Quantum energy of scalar vibrations on the bilayer honeycomb lattice at T = 1/8

The infinite bilayer honeycomb lattice has sites A, B, C and D in each cell (r₁,r₂). The bonds are A–B, A–C, A–C(−1,0), A–C(0,−1), B–D, B–D(−1,0), B–D(0,−1), C–D and their translates, where a bare letter means cell 0. Each site has one displacement u, with mass 1. Bonds have energy ½κ(u − u′)², with κ = 1 on every bond. With ħ and Boltzmann's constant 1, bound W, the excess of the quantum over the classical mean energy per mode.

Bounds are rounded outwards (lower ones down, upper ones up), and the gaps between them come from the printed numbers.

W is the mean of g = T(y coth y − 1), y = 4√x, over the eigenvalues x = ω² of D, the matrix of force constants. As a sum of 2Tx/(x + ν²) over Matsubara frequencies ν, g(x) has derivatives of alternating sign. The largest absolute row sum of D is 8, so x ≤ 8.

Summing the squares in a row of Dᵏ gives the diagonal of D²ᵏ.
D²: 4² + 4×1² = 20; D⁴: 20² + 4×8² + 3×2² + 6×1² = 674; D⁶: 112² + 58² + 3×56² + 3×24² + 6×12² + 6×3² + 3×2² + 6×1² = 27980; D⁸: 674² + 416² + 3×384² + 3×216² + 6×110² + 6×48² + 3×32² + 6×16² + 3×8² + 6×4² + 6×2² + 6×1² = 1301018.

For k = 0, 1, …, the moments mₖ = ⟨xᵏ⟩ begin 1, 4, 20, 112, 674, 4264, 27980, 188752. The means of (8 − x)xᵏ begin 4, 12, 48, 222, 1128, 6132.

A Gauss, Radau or Lobatto rule replaces the spectrum by a few weighted nodes with the same moments up to order K, fixing none, one or both ends of x's range as nodes. The others are the roots of a polynomial that is orthogonal under the weight which vanishes at those ends. The rule integrates a Hermite interpolant of g, whose remainder has one sign, so rules with a node at 0 give lower bounds and the others upper bounds.
K = 1: Lobatto gives (1/2) g(0) + (1/2) g(8), so W ≥ 0.644.
   Gauss gives g(4), so W ≤ 0.876.
K = 2: Radau gives (1/5) g(0) + (4/5) g(5), so W ≥ 0.794.
   Radau gives (4/5) g(3) + (1/5) g(8) ≈ 0.593 + 0.258, so W ≤ 0.851.
K = 3: Lobatto gives (1/8) g(0) + (3/4) g(4) + (1/8) g(8) ≈ 0 + 0.656 + 0.161, so W ≥ 0.817.
   Gauss, from the roots of x² − 8x + 12, gives (1/2) g(2) + (1/2) g(6) ≈ 0.291 + 0.550, so W ≤ 0.841.
K = 4: Radau, from the roots of 2x² − 19x + 39, gives (1/13) g(0) + (4/7) g(3) + (32/91) g(13/2) ≈ 0 + 0.423 + 0.404, so W ≥ 0.827.
   Radau, from the roots of 2x² − 13x + 15, gives (32/91) g(3/2) + (4/7) g(5) + (1/13) g(8) ≈ 0.17141 + 0.56745 + 0.09917, so W ≤ 0.839.
K = 5: Lobatto, from the roots of 2x² − 16x + 27, gives (1/18) g(0) + 0.44444 g((8 − √10)/2) + 0.444444 g((8 + √10)/2) + (1/18) g(8) ≈ 0 + 0.2901 + 0.4694 + 0.0716, so W ≥ 0.8311.
   Gauss, from the roots of 2x³ − 24x² + 79x − 60, gives 0.2353 g((8 − √34)/2) + (9/17) g(4) + 0.2353 g((8 + √34)/2) ≈ 0.0932 + 0.4632 + 0.2800, so W ≤ 0.8364.
K = 6: Radau, from the roots of 6x³ − 82x² + 332x − 375, gives (1/25) g(0) + 0.322874 g(1.8891) + 0.461882 g(4.6264) + 0.175244 g(7.1511) ≈ 0 + 0.1815 + 0.4390 + 0.2124, so W ≥ 0.8329.
   Radau, from the roots of 6x³ − 62x² + 172x − 105, gives 0.175244 g(0.848873) + 0.46188 g(3.3736) + 0.322874 g(6.11087) + (1/25) g(8) ≈ 0.05893 + 0.36644 + 0.35872 + 0.05157, so W ≤ 0.8357.

Gaps are relative to the last row's midpoint, W ≈ 0.835, and some odd K are skipped.
K | W ≥ | W ≤ | gap/W
6 | 0.8329 | 0.8357 | 0.34%
7 | 0.8337 | 0.8353 | 0.19%
8 | 0.83411 | 0.83495 | 0.10%
10 | 0.83446 | 0.83473 | 0.032%
12 | 0.834568 | 0.834654 | 0.010%
14 | 0.834600 | 0.834629 | 0.0035%
16 | 0.8346110 | 0.8346203 | 0.0011%
18 | 0.8346144 | 0.8346175 | 0.00037%
20 | 0.8346155 | 0.8346166 | 0.00013%
These rules and 20 exact moments took 0.2 s. The Wigner–Kirkwood series begins 8/3 − 128/9 + 16384/135 − 5521408/4725 ≈ −1059, with growing terms. At K = 8, knowing only x ≤ 16 gives W ≤ 0.83511, and having no ceiling W ≤ 0.83521, which multiply the gap by 1.2 and 1.3.

The derivatives of √x and ln x alternate too, so the K = 20 rules put the zero-point energy per mode at 0.95869 ≤ ⟨ω⟩/2 ≤ 0.95902. For the classical free energy T⟨ln(ω/T)⟩ they give only the upper bound 0.3336, since the lower rule has a node at ω = 0.